Temple and Schur bounds for Cr₄ as a triangle with a dangling site

All 4 sites are Cr³⁺ (s = 3/2). H = Σ J Sᵢ·Sⱼ over 4 bonds (model values, cm⁻¹):
J = 20 on 3–4
J = 8 on 1–3
J = 7 on 2–3
J = 6 on 1–2
Bound E(S), the lowest energy of total spin S, and find the ground state's spin.

Bounds are rounded outwards (lower ones down, upper ones up), and the squared elements w and the terms of Schur's sum are rounded up. Errors and differences come from the printed numbers.

With S(…) summing spins, H is H₀ = 6 S₁·S₂ + 8 S(1,2,4)·S₃ plus V = −S₂·S₃ + 12 S₃·S₄. If S(1,2) and S(1,2,4) have spins a and b, H₀ has Kambe's levels ε = 3 a(a+1) − 4 b(b+1) + 4 S(S+1) − 37.5. Piece by piece,
  −S₂·S₃ ≥ −(3/2)×(3/2) = −2.25
  12 S₃·S₄ ≥ −12×(3/2)×(3/2 + 1) = −45
So V ≥ −2.25 − 45 = −47.25.

By Weyl, a sector's nth level is at least its nth ε − 47.25; ρ is this bound for n = 2. Its first Kambe state has ⟨H⟩ = η ≥ E, where each bond of V adds J × projection factors × the dot product of the groups it joins. V's squared elements w to other states follow from 6j symbols, and only nonzero ones are listed. Temple gives E ≥ η − Σw/(ρ − η) if η < ρ. The Schur complement gives E ≥ L if L < ρ and Σ w/(ε − 47.25 − L) ≤ η − L.

S = 0, 4 multiplets: (a, b) = (0, 3/2) at ε = −52.5, (1, 3/2) at −46.5, (2, 3/2) at −34.5, (3, 3/2) at −16.5.
  η = −52.5 + 0 + 12×(−15/4) = −97.5, and ρ = −93.75.
  To (1, 3/2) at −46.5: w = 75/16 = 4.6875
  Temple: E ≥ −97.5 − 4.6875/3.75 ≥ −98.750.
  Schur: L = −98.49 works, as 4.6875/4.74 ≤ 0.989 ≤ 0.99.

S = 1, 9 multiplets: (a, b) = (1, 5/2) at ε = −58.5, (2, 5/2) at −46.5, (0, 3/2) at −44.5, (1, 3/2) at −38.5, …
  η = −58.5 − 1×(1/5)×(−21/4) + 12×(3/5)×(−21/4) = −95.25, and ρ = −93.75.
  To (2, 5/2) at −46.5: w = 567/500 = 1.134
  To (0, 3/2) at −44.5: w = 9/8 = 1.125
  To (1, 3/2) at −38.5: w = (−1 − 2×12)²×27/200 = 84.375
  To (2, 3/2) at −26.5: w = 9/250 = 0.036
  Temple: E ≥ −95.25 − 86.67/1.5 ≥ −153.030, worse than Weyl's −105.75.
  Schur: L = −101.045 works, as 1.134/7.295 + 1.125/9.295 + 84.375/15.295 + 0.036/27.295 ≤ 0.1555 + 0.1211 + 5.5166 + 0.0014 = 5.7946 ≤ 5.795.

S = 2, 11 multiplets: (a, b) = (2, 7/2) at ε = −58.5, (1, 5/2) at −42.5, (3, 7/2) at −40.5, (2, 5/2) at −30.5, …
  η = −58.5 − 1×(2/7)×(−27/4) + 12×(3/7)×(−27/4) = −639/7, between −91.285715 and −91.285714, and ρ = −89.75.
  To (1, 5/2) at −42.5: w < 1.37143
  To (3, 7/2) at −40.5: w < 0.309949
  To (2, 5/2) at −30.5: w = (−1 − 2×12)²×12/49 < 153.062
  To (3, 5/2) at −12.5: w < 0.00612245
  Temple: E ≥ −91.285715 − 154.74950145/1.535714 ≥ −192.053, worse than Weyl's −105.75.
  Schur: L = −98.754 works, as 1.37143/9.004 + 0.309949/11.004 + 153.062/21.004 + 0.00612245/39.004 ≤ 0.152314 + 0.028167 + 7.287279 + 0.000157 = 7.467917 ≤ 7.468285.

S = 3, 10 multiplets: (a, b) = (3, 9/2) at ε = −52.5, (2, 7/2) at −34.5, (1, 5/2) at −18.5, (3, 7/2) at −16.5, …
  η = −52.5 − 1×(1/3)×(−33/4) + 12×(1/3)×(−33/4) = −82.75, and ρ = −81.75.
  To (2, 7/2) at −34.5: w = 15/16 = 0.9375
  To (3, 7/2) at −16.5: w = (−1 − 2×12)²×5/16 < 195.313
  Temple: E ≥ −82.75 − 196.2505/1 ≥ −279.001, worse than Weyl's −99.75.
  Schur: L = −90.235 works, as 0.9375/8.485 + 195.313/26.485 ≤ 0.11049 + 7.374477 = 7.484967 ≤ 7.485.

Diagonalization certifies −97.75057 ≤ E(0) ≤ −97.75056. Errors from that upper end, relative to η − E ≈ −97.5 + 97.75056 = 0.25056, with Schur and Ritz keeping the lowest Kambe states exactly:
  Weyl: ≥ −99.75 (798%)
  Temple: ≥ −98.750 (399%)
  1 state: ≥ −98.49 (295%), ≤ −97.5 (100%)
  2 states: ≥ −97.7520 (0.57%), ≤ −97.74999 (0.23%)
  3 states: ≥ −97.75057 (<0.01%), ≤ −97.75056 (<0.01%)
Second-order perturbation theory, −97.5 − 4.6875/6 ≈ −98.281, is too low by 212% of η − E.

For other spins Weyl gives E(4) ≥ −67.75 from (3, 9/2), E(5) ≥ −27.75 from (3, 9/2), E(6) ≥ 20.25 from (3, 9/2). That leaves S = 0, 1 and 2 open. With every sector diagonalized, E(1) ≤ −98.1345 and any other spin has E ≥ −97.75057, so 1 is lowest, by at least 0.38393 cm⁻¹.